An infinite checkered ladder of SrSe, with a cell of 11 bohr and model ions

The chain runs along x with period a = 11 bohr, and each cell holds Sr at (0, 2.75, 0), (1/2, −2.75, 0) and Se at (0, −2.75, 0), (1/2, 2.75, 0), given as (x/a, y, z) with y and z in bohr. The atoms are clamped model ions, with Z = 2, r_c = 1.95 for Sr, and Z = 6, r_c = 0.85 for Se. They repel as point charges, and attract an electron by −Z[erf(2r/r_c + 2) + erf(2r/r_c − 2)]/2r. Electrons, N = 16 per cell, move in all of three-dimensional space with kinetic energy p²/2 and repulsion 1/r (atomic units). Bound the ground-state energy per cell, e, in the limit of long periodic supercells. Then do the same for a second geometry (alternating linear chain), with N = 8. That chain runs along x with period a = 10.5 bohr, and each cell holds Sr at (0, 0, 0) and Se at (1/2, 0, 0), given as (x/a, y, z) with y and z in bohr.

Bounds are rounded outwards (lower ones down, upper ones up). Gaps, percentages and bounds on energy differences come from the printed numbers.

From below. Replace the repulsion by erf(r/s)/r with s = 1.8, which is smaller and has a positive Fourier transform. Its energy then lies above its tangent at any reference charge (Onsager). Neutralize each ion by Gaussian clouds ∝ exp(−r²/w²), with the charges Sr 2 (w = 3.5); Se 6 (w = 1.5). The electrons become independent, and a cloud of charge q adds q erf(r/√(w² + s²))/r to its ion's potential, which makes it short-ranged:

r | 0.5 | 1 | 2 | 3 | 5
Sr | 0.50 | 0.39 | −0.0013 | −0.14 | −0.029
Se | 1.4 | −1.4 | −0.68 | −0.14 | −0.0031

The constants per cell are −N/(s√π) = −5.015 for the electrons' self-energy, −15.458 for the clouds', and 0.889 from the leftover repulsions Σqq′ erfc(d/√(w² + w′² + s²))/d between sites at distance d. They come from these pairs, at unrounded d:

pair | d | number per cell | energy
Sr–Se | 5.500 | 6 | 0.848
Sr–Sr | 7.778 | 2 | 0.038
Sr–Sr | 11.00 | 2 | 0.002
others | – | – | 0.0009

Neumann walls can only lower the levels, so cut space at a centred tube of cross-section 16 × 10. Outside it the potential exceeds −0.065, so nothing there lies below the Fermi level, −0.168. Each screened ion's potential is negative from the walls on, so adding its mirror images lowers the potential inside and makes it periodic. Those bands are certified with 4486 cosine and plane waves, where a Schur complement for the others costs 0.016, and on 15 k-points, where concavity in k costs 0.0029. With both allowances they sum to at least −4.726, and the occupied ones, with all but the farthest waves' part of that complement, are:

band | parity | near k = 0 | sampled range | electrons | energy
1 | even in z | −0.619 | −0.619 to −0.617 | 2 | −1.237
2 | even in z | −0.614 | −0.617 to −0.614 | 2 | −1.230
3 | even in z | −0.213 | −0.215 to −0.213 | 2 | −0.429
4 | even in z | −0.199 | −0.214 to −0.199 | 2 | −0.412
5 | even in z | −0.188 | −0.188 to −0.177 | 2 | −0.367
6 | odd in z | −0.181 | −0.181 to −0.173 | 2 | −0.356
7 | even in z | −0.177 | −0.177 to −0.175 | 2 | −0.352
8 | odd in z | −0.168 | −0.173 to −0.168 | 2 | −0.339
The energies total −4.722. Concavity, the farthest waves and rounding take off another 0.004.

From above. Take Bloch orbitals that vanish on the walls (3873 waves, periodic parts frozen around each of 5 k-points). Confining the electric field to the tube can only raise its energy (Thomson), which bounds the electrostatics by an Ewald sum over mirror images, whose cores only repel. The freezing damps exchange at separation r by no more than a factor 1 − (r/30)², and what lies beyond is negative and dropped.

trial state | kinetic | ions and Hartree ≤ | exchange ≤ | e ≤ | time
unpolarized | 6.933 | −22.141 | −4.501 | −19.70 | 7 s

The lower bound depends on the clouds as follows, each with its own s. The sums list the three constants in the order above, and gaps are relative to the trial state's exchange energy.

clouds | s | constants + bands | e ≥ | gap to −19.70, over 4.501 | time
points (w = 0) | 2.4 | −3.761 − 18.806 + 0.016 − 4.151 | −26.71 | 156% | 13 s
Sr 2 (w = 3.5); Se 6 (w = 1.5) | 1.8 | −5.015 − 15.458 + 0.889 − 4.726 | −24.31 | 102% | 17 s

At fixed clouds, s trades two losses, measured here in the best trial state: the dropped repulsion erfc(r/s)/r, mirror images included, and the energy of the density's fluctuations about its mean.

s | dropped repulsion | fluctuations | constants + bands | e ≥
0.81 | 0.490 | 7.06 | −11.144 − 18.789 + 0.629 − 1.007 | −30.32
1.3 | 1.25 | 3.31 | −6.944 − 17.209 + 0.731 − 1.913 | −25.34
1.8 | 2.32 | 1.83 | −5.015 − 15.458 + 0.889 − 4.726 | −24.31
2.2 | 3.30 | 1.23 | −4.103 − 14.125 + 1.057 − 7.912 | −25.09
2.7 | 4.58 | 0.805 | −3.343 − 12.631 + 1.322 − 11.901 | −26.56

The walls can also be moved in. The spreads are the electrons' uncertified rms y and z.

tube | potential outside ≥ | e ≥ (Neumann) | spread | e ≤ (Dirichlet) | spread
12 × 6 | −0.66 | −30.09 | some at the floor | −18.38 | 2.91, 1.13
14 × 8 | −0.20 | −24.53 | some at the floor | −19.45 | 3.02, 1.32
16 × 10 | −0.065 | −24.31 | 3.01, 1.38 | −19.70 | 3.07, 1.42

So −24.31 ≤ e ≤ −19.70, a gap of 0.288 per electron. Per cell it is 102% of the trial exchange energy and 23% of the upper bound's size. Narrowing the tube to 12 × 6 costs 5.78 below and 1.32 above, and there the proved floor outside, which is not sharp, limits the Fermi level. At s = 1.8 the two losses make up 50.3% and 39.7% of the gap, and the band sum's allowances 0.4%, which leaves 9.6% for the rest.

The second chain. With s = 1.8 and the clouds Sr 2 (w = 3.7); Se 6 (w = 1.5), the pair terms include 0.412 from 2 Sr–Se at 5.250 and 0.003 from 1 Sr–Sr at 10.50. In a tube of 10 × 10, the floor outside is −0.038 and the bands fill to −0.171:

band | parity | near k = 0 | sampled range | electrons | energy
1 | even in y, even in z | −0.613 | about −0.613 | 2 | −1.227
2 | even in y, even in z | −0.203 | −0.210 to −0.203 | 2 | −0.413
3 | even in y, odd in z | −0.173 | −0.173 to −0.171 | 2 | −0.345
4 | odd in y, even in z | −0.173 | −0.173 to −0.171 | 2 | −0.345
The energies total −2.330. Concavity, the farthest waves and rounding take off another 0.002.

trial state | kinetic | ions and Hartree ≤ | exchange ≤ | e ≤ | time
unpolarized | 3.477 | −11.039 | −2.248 | −9.81 | 3 s

clouds | s | constants + bands | e ≥ | gap to −9.81, over 2.248 | time
points (w = 0) | 2.4 | −1.881 − 9.403 + 0.009 − 2.074 | −13.35 | 157% | 3 s
Sr 2 (w = 3.7); Se 6 (w = 1.5) | 1.8 | −2.508 − 7.708 + 0.415 − 2.332 | −12.14 | 104% | 3 s

s | dropped repulsion | fluctuations | constants + bands | e ≥
0.81 | 0.243 | 3.53 | −5.572 − 9.371 + 0.314 − 0.420 | −15.05
1.3 | 0.621 | 1.65 | −3.472 − 8.582 + 0.354 − 0.868 | −12.57
1.8 | 1.14 | 0.914 | −2.508 − 7.708 + 0.415 − 2.332 | −12.14
2.2 | 1.62 | 0.615 | −2.052 − 7.043 + 0.476 − 3.891 | −12.51
2.7 | 2.23 | 0.401 | −1.672 − 6.298 + 0.569 − 5.833 | −13.24

tube | potential outside ≥ | e ≥ (Neumann) | spread | e ≤ (Dirichlet) | spread
6 × 6 | −0.35 | −13.21 | some at the floor | −8.76 | 1.13, 1.13
8 × 8 | −0.11 | −12.26 | 1.43, 1.43 | −9.61 | 1.32, 1.32
10 × 10 | −0.038 | −12.14 | 1.40, 1.40 | −9.81 | 1.43, 1.43

So −12.14 ≤ e ≤ −9.81, a gap of 0.291 per electron. Per formula unit (2 in the first cell and 1 in the second), the second energy minus the first lies between −2.29 and 2.35, though the upper bounds alone differ by 0.04.